The hyperfine ground state of an organic radical with 16 nuclei

A spin 1/2, S₁, has H = Σ A S₁·I (model values, MHz) with 2 × ¹³C (I = 1/2, A = 50), 6 × ²H (I = 1, A = 20), 3 × ¹H (I = 1/2, A = 6), 2 × ¹H (I = 1/2, A = 4) and 3 × ¹H (I = 1/2, A = −2). Bound the lowest energy E₀.

Bounds are rounded outwards (lower ones down, upper ones up), term by term in the sums for δ. Errors come from the printed bounds.

E₀ is at least the sum of the minima of H's parts, and for spins a ≤ b a dot product lies between −a(b+1) and ab. Nucleus by nucleus, E₀ ≥ −2×50×(1/2)×(1/2 + 1) − 6×20×(1/2)×(1 + 1) − 3×6×(1/2)×(1/2 + 1) − 2×4×(1/2)×(1/2 + 1) − 3×2×(1/2)×(1/2) = −216.

Call the groups' total spins S₂ to S₆. A star of bonds has no sign problem, so by Perron–Frobenius the ground state has each at its largest size, K = 2×1/2 = 1 for S₂, 6×1 = 6 for S₃, 3×1/2 = 3/2 for S₄, 2×1/2 = 1 for S₅ and 3×1/2 = 3/2 for S₆. Lieb–Mattis gives its total spin, S = |1 + 6 + 3/2 + 1 − 3/2 − 1/2| = 15/2. The collinear state gives E₀ ≤ −(1/2)×(50×1 + 20×6 + 6×3/2 + 4×1 + 2×3/2) = −93, and group by group E₀ ≥ −50×(1/2)×(1 + 1) − 20×(1/2)×(6 + 1) − 6×(1/2)×(3/2 + 1) − 4×(1/2)×(1 + 1) − 2×(1/2)×(3/2) = −133.

Slice the couplings into nested layers, each with one coupling to a sum of spins S(…):
  30 S₁·S₂ ≥ −30×(1/2)×(1 + 1) = −30
  14 S₁·S(2,3) ≥ −14×(1/2)×(7 + 1) = −56
  2 S₁·S(2,3,4) ≥ −2×(1/2)×(17/2 + 1) = −9.5
  4 S₁·S(2,3,4,5) ≥ −4×(1/2)×(19/2 + 1) = −21
  −2 S₁·S₆ ≥ −2×(1/2)×(3/2) = −1.5
So E₀ ≥ −118.

The negative couplings give at least −1.5, and the positive ones can be treated better. For spin 1/2 and A > 0 the ground state has every group up and the central spin down, mixed with single flip-flops. Its energy is −ΣAK/2 − δ, where the secular equation reads δ = Σ A²K/(2ΣAK + 2δ − A). Here 2ΣAK = 366 and A²K = 50²×1 = 2500, 20²×6 = 2400, 6²×3/2 = 54, 4²×1 = 16. The right side falls with δ, so upper and lower bounds alternate, starting from half the largest A:
  δ ≤ 25 gives δ ≥ 2500/366 + 2400/396 + 54/410 + 16/412 ≥ 6.83 + 6.06 + 0.13 + 0.03 = 13.05
  δ ≥ 13.05 gives δ ≤ 2500/342.1 + 2400/372.1 + 54/386.1 + 16/388.1 ≤ 7.31 + 6.45 + 0.14 + 0.05 = 13.95
  δ ≤ 13.95 gives δ ≥ 2500/343.9 + 2400/373.9 + 54/387.9 + 16/389.9 ≥ 7.269 + 6.418 + 0.139 + 0.041 = 13.867
  δ ≥ 13.867 gives δ ≤ 2500/343.734 + 2400/373.734 + 54/387.734 + 16/389.734 ≤ 7.274 + 6.422 + 0.14 + 0.042 = 13.878
So E₀ ≥ −1.5 − (366/4 + 13.878) = −106.878.

From above, couple spins of sizes a and b to c (a ⊗ b → c), step by step. In a coupled state Sᵢ acts as gᵢS(X) (projection theorem), with g = 1 at first. Joining X to Y adds the energy G times the product S(X)·S(Y), where G = Σ A gᵢgⱼ over the bonds between them:
  Align S(2,3) to 7: g = 1/7 for spin 1 and 6/7 for spin 6.
  Align S(4,5) to 5/2: g = 2/5 for spin 1 and 3/5 for spin 3/2.
  S₁ with S(2,3), 1/2 ⊗ 7 → 13/2: product (48.75 − 0.75 − 56)/2 = −4, G = 50×(1/7) + 20×(6/7) = 170/7, energy −680/7; g scales by (0.75 − 4)/48.75 = −1/15 and 16/15.
  S(1,2,3) with S(4,5), 13/2 ⊗ 5/2 → 9: product (90 − 48.75 − 8.75)/2 = 16.25, G = 6×(−1/15)×(3/5) + 4×(−1/15)×(2/5) = −26/75, energy −169/30; g scales by (48.75 + 16.25)/90 = 13/18 and 5/18.
  S(1…5) with S₆, 9 ⊗ 3/2 → 15/2: product (63.75 − 90 − 3.75)/2 = −15, G = −2×(−13/270) = 13/135, energy −13/9.
So E₀ ≤ −680/7 − 169/30 − 13/9 < −104.22, with S = 15/2.

Diagonalizing 91 states certifies −106.810 ≤ E₀ ≤ −106.809 MHz. Measured from the upper end, and relative to the 13.809 that it gains below the collinear state, the errors are 791% for nuclei, 190% for groups, 81% for layers, 0.50% for δ and 19% for the coupled state. At total Sᶻ = 15/2, ⟨Sᶻ⟩ ≈ −0.419 for S₁, 0.939 for S₂, 5.838 for S₃, 1.476 for S₄, 0.988 for S₅ and −1.322 for S₆.